Quantum Max Cut on a pentagonal prism with all its sides capped, with weights

On 15 qubits, hᵢⱼ = (1 − SWAPᵢⱼ)/2 projects on a singlet. Bound the top eigenvalue λ of Σ w hᵢⱼ over the 35 edges:
w = 3 on 1–6, 2–7, 3–8, 4–9, 5–10
w = 1 on the path 1–2–…–5, the path 6–7–…–10, 1–5, 1–11, 1–15, 2–11, 2–12, 3–12, 3–13, 4–13, 4–14, 5–14, 5–15, 6–10, 6–11, 6–15, 7–11, 7–12, 8–12, 8–13, 9–13, 9–14, 10–14, 10–15

Bounds are rounded outwards (lower ones down, upper ones up). Percentages come from the printed bounds, and the share of λ that the matching achieves is rounded down.

Any state's score bounds λ from below. A maximum cut, {1,3,7,9…15} | {2,4,5,6,8}, misses 1–11, 1–15, 3–12, 3–13, 4–5, 7–11, 7–12, 9–10, 9–13, 9–14, 10–14, 10–15, and scores 33/2 as a product state. Singlets on the matching 1–6, 2–7, 3–8, 4–9, 5–10 leave 1/4 on the other edges, and score 15 + 30/4 = 22.5.

From above, a star of d edges has Σh ≤ (d+1)/2, so the positive parts of 2⟨h⟩ − 1 form a fractional matching. Its dual, yᵢ + yⱼ ≥ w with y = 2 on {1,2,3,4,10} and 1 on {5…9} (0 elsewhere), gives λ ≤ (45 + 15)/2 = 30.

Squares of Hermitian operators are nonnegative, and expand by h² = h and {hᵢⱼ, hᵢₖ} = (hᵢⱼ + hᵢₖ − hⱼₖ)/2. Images are under the 20 symmetries generated by (2 5)(3 4)(7 10)(8 9)(11 15)(12 14), (1 2)(3 5)(6 7)(8 10)(12 15)(13 14) and (1 6)(2 7)(3 8)(4 9)(5 10).
  (6 − 2(h₁,₂ + h₁,₅) − 4h₁,₆ − (h₁,₁₁ + h₁,₁₅))² = 36 − 12(h₁,₂ + h₁,₅) − 20h₁,₆ − 6.5(h₁,₁₁ + h₁,₁₅) − 2(h₂,₅ + h₆,₁₁ + h₆,₁₅) − 4(h₂,₆ + h₅,₆) − (h₂,₁₁ + h₂,₁₅ + h₅,₁₁ + h₅,₁₅) − 0.5h₁₁,₁₅, weight 9, 10 images
  (7 − 2(h₁,₂ + h₁,₅) − 5h₁,₆ − (h₁,₁₁ + h₁,₁₅))² = 49 − 15(h₁,₂ + h₁,₅) − 30h₁,₆ − 8(h₁,₁₁ + h₁,₁₅) − 2h₂,₅ − 5(h₂,₆ + h₅,₆) − (h₂,₁₁ + h₂,₁₅ + h₅,₁₁ + h₅,₁₅) − 2.5(h₆,₁₁ + h₆,₁₅) − 0.5h₁₁,₁₅, weight 3, 10 images
  (3 − 2(h₁,₆ + h₁,₁₁ + h₆,₁₁))² = 9 − 6(h₁,₆ + h₁,₁₁ + h₆,₁₁), weight 31, 10 images
The weighted sum is ≥ 0, with constant 10×9×36 + 10×3×49 + 10×31×9 = 7500. Dropping non-edges, each coefficient of −h should reach 306w:
  10 edges like 1–2: 2×9×12 + 2×3×15 = 306
  1–6, 2–7, 3–8, 4–9, 5–10: 2×9×20 + 2×3×30 + 2×31×6 = 912, short by 6 each
  20 edges like 1–11: 9×6.5 + 9×1 + 9×2 + 3×8 + 3×1 + 3×2.5 + 31×6 = 306
Since h ≤ 1, λ ≤ (7500 + 30)/306 < 24.6079.

Diagonalization certifies 23.2491 ≤ λ ≤ 23.2492. Measured from the lower end, the stars are 29% off and these squares 5.8%. At level k of a hierarchy, a semidefinite program finds the best sum of squares of degree-k polynomials in Paulis or swaps:
  Pauli level 1 (10 moments): λ ≤ 30.1272, 30% off
  swap level 1 (251 moments, 0.2 s): λ ≤ 23.7297, 2.1% off
  Pauli level 2 (251 moments, 0.5 s): λ ≤ 23.4497, 0.86% off

Uncertified ⟨h⟩ at swap level 1 (in brackets, one of several top eigenstates, symmetrized), for one edge of each symmetry class: 0.46 (0.40) on 1–2, 0.87 (0.94) on 1–6, 0.31 (0.26) on 1–11. The relaxation puts 17.620 on the 55 pairs within {1…11}, where a total spin ≥ 1/2 allows (11 − 1)(11 + 3)/8 = 17.5. That constraint with its symmetry images gives 23.7159, closing 3% of the gap.

Total spin 15/2 scores 0. For each lower total spin S, the top eigenvalue, and its bound from swap level 1 with ⟨hS²⟩ = S(S+1)⟨h⟩ imposed:
  S = 13/2, irrep [14,1], dimension 15 − 1 = 14: x/2 ≈ 5.809, where x² − 21x + 109 = 0; bound 5.898
  S = 11/2, irrep [13,2], dimension 105 − 15 = 90: 11.222; bound 11.617
  S = 9/2, irrep [12,3], dimension 455 − 105 = 350: 15.869; bound 16.688
  S = 7/2, irrep [11,4], dimension 1365 − 455 = 910: 19.748; bound 20.685
  S = 5/2, irrep [10,5], dimension 3003 − 1365 = 1638: 23.220; bound 23.277
  S = 3/2, irrep [9,6], dimension 5005 − 3003 = 2002: 23.237; bound 23.721
  S = 1/2, irrep [8,7], dimension 6435 − 5005 = 1430: 23.249; bound 23.690
Only S = 1/2, 3/2 and 5/2 have bounds reaching λ.

By the printed squares alone, the matching achieves 22.5/24.6079 ≥ 91.4% of λ.